The transverse-field Ising model on a 16-site fragment of the triangular lattice, at Γ = 1

With Pauli matrices on 16 sites, H = C − Γ Σ Xᵢ and C = Σ J ZᵢZⱼ over 24 bonds:
J = 2 on 4–5, 4–8, 6–7, 7–9, 8–10, 9–13, 10–11, 12–13
J = 1 on 2–3, 3–5, 3–6, 11–14, 12–14, 14–15
J = −1 on 1–2, 1–3, 5–6, 5–8, 6–9, 8–11, 9–12, 11–12, 14–16, 15–16
Bound the lowest energy E₀.

Bounds are rounded outwards (lower ones down, upper ones up), and the values g(b) are rounded down before they are summed. Errors come from the printed bounds.

C is least, −28, in 18 configurations, such as {2,5,6,8,9,11,12,15} down, which frustrates 1–2, 15–16. So −28 − 16×1 = −44 ≤ E₀ ≤ −28. Give each site half of its bonds' energy, of size at most ½Σ|J|. Xᵢ anticommutes with that, so E₀ ≥ −4×√(1² + 1²) − 6×√(1² + 2²) − 4×√(1² + 2.5²) − 2×√(1² + 3²) ≥ −36.169. That ignores frustration. Sharing out only 0.9C, and bounding the rest by C's minimum, E₀ ≥ −0.1×28 − 4×√(1² + 0.9²) − 6×√(1² + 1.8²) − 4×√(1² + 2.25²) − 2×√(1² + 2.7²) ≥ −36.144.

No off-diagonal element is positive, so E₀ ≥ min Hψ/ψ over configurations, for any ψ > 0 (Barta). Take ψ = r^(C/2) with r = 0.68. If flipping site i raises C by 2bᵢ, then Hψ/ψ = Σ g(bᵢ) with g(b) = −b/2 − 0.68ᵇ, which is at least −3.099 at b = 6, −2.646 at 5, −2.214 at 4, −1.815 at 3, −1.463 at 2, −1.18 at 1, −1 at 0, −0.971 at −1, −1.163 at −2, −1.681 at −3, −2.677 at −4, −4.378 at −5, −7.115 at −6. The worst configuration at 9 of the 23 values of C:
C | configurations | down spins of the worst | Hψ/ψ
−28 | 18 | {2,5,6,8,9,11,12,15} | 2g(6) + 4g(5) + 6g(4) + 4g(0) ≥ −34.066
−24 | 48 | {1,5,6,8,9,11,12,15} | 2g(6) + 4g(5) + 5g(4) + 3g(0) + 2g(−2) ≥ −33.178
−20 | 188 | {2,3,5,6,8,9,11,12,15} | 2g(6) + 2g(5) + 5g(4) + 2g(3) + 2g(0) + 2g(−2) + g(−4) ≥ −33.193
−16 | 688 | {2,5,6,8,11,12,15} | g(6) + 2g(5) + 4g(4) + 2g(3) + 6g(0) + g(−6) ≥ −33.992
−10 | 2176 | {2,3,4,5,7,10,13,14,15} | g(6) + 2g(5) + 4g(4) + g(3) + 2g(0) + 5g(−2) + g(−5) ≥ −31.255
−4 | 4936 | {2,5,6,11,12,15} | 2g(4) + 4g(3) + 8g(0) + 2g(−6) ≥ −33.918
−2 | 6912 | {1,6,8,11,12,15} | g(5) + 3g(4) + g(3) + g(1) + 5g(0) + 3g(−2) + g(−5) + g(−6) ≥ −32.265
6 | 6016 | {1,6,8,11,12,14,15} | 2g(4) + g(3) + 2g(1) + 3g(0) + 5g(−2) + g(−4) + g(−5) + g(−6) ≥ −31.588
20 | 10 | {2…15} | 4g(−1) + 6g(−2) + 6g(−4) ≥ −26.924
The other 14 values of C give at least −33.437, so Barta's bound is E₀ ≥ −34.066.

The eigenvector certifies −32.68091 ≤ E₀ ≤ −32.68090. It has mean X ≈ 0.40, and weight ≈ 0.75 on the 18 minima of C. Optimized Barta and Rayleigh bounds, with sizes counted after symmetry, and errors from that upper end relative to the 4.6809 that it gains below −28:
  log ψ ∝ C (1 parameter): −34.052 (29%) and −31.850 (18%)
  a weight per bond (8 parameters, 0.1 s): −33.402 (15%) and −32.173 (11%)
  + ZᵢZⱼ at distance 2 (17 parameters, 0.2 s): −32.979 (6.4%) and −32.580 (2.2%)
  + all ZᵢZⱼ (39 parameters, 0.2 s): −32.885 (4.4%) and −32.636 (0.96%)
  + any function of each bᵢ (47 parameters, 2 s): −32.728 (1.0%) and −32.667 (0.30%)
Minimizing ⟨H⟩ subject only to ⟨O†O⟩ ≥ 0 needs no enumeration. It gives −33.066 (8.2%; 123 moments) with O spanned by 1 and single Paulis, −33.066 (8.2%; 283 moments) with bond ZZ too and −32.6868 (0.13%; 1964 moments, 3 s) with all bond strings.

The two simple lower bounds at other fields, each retuned, with wC shared out among the sites and the rest bounded by C's minimum:
Γ | w | anticommutation ≥ | r | Barta ≥ | E₀ ≤
0.25 | 0.25 | −30.05 | 0.53 | −29.18 | −28.82
3 | 1 | −58.39 | 0.8414 | −56.22 | −52.97
10 | 1 | −163.50 | 0.9496 | −162.45 | −161.26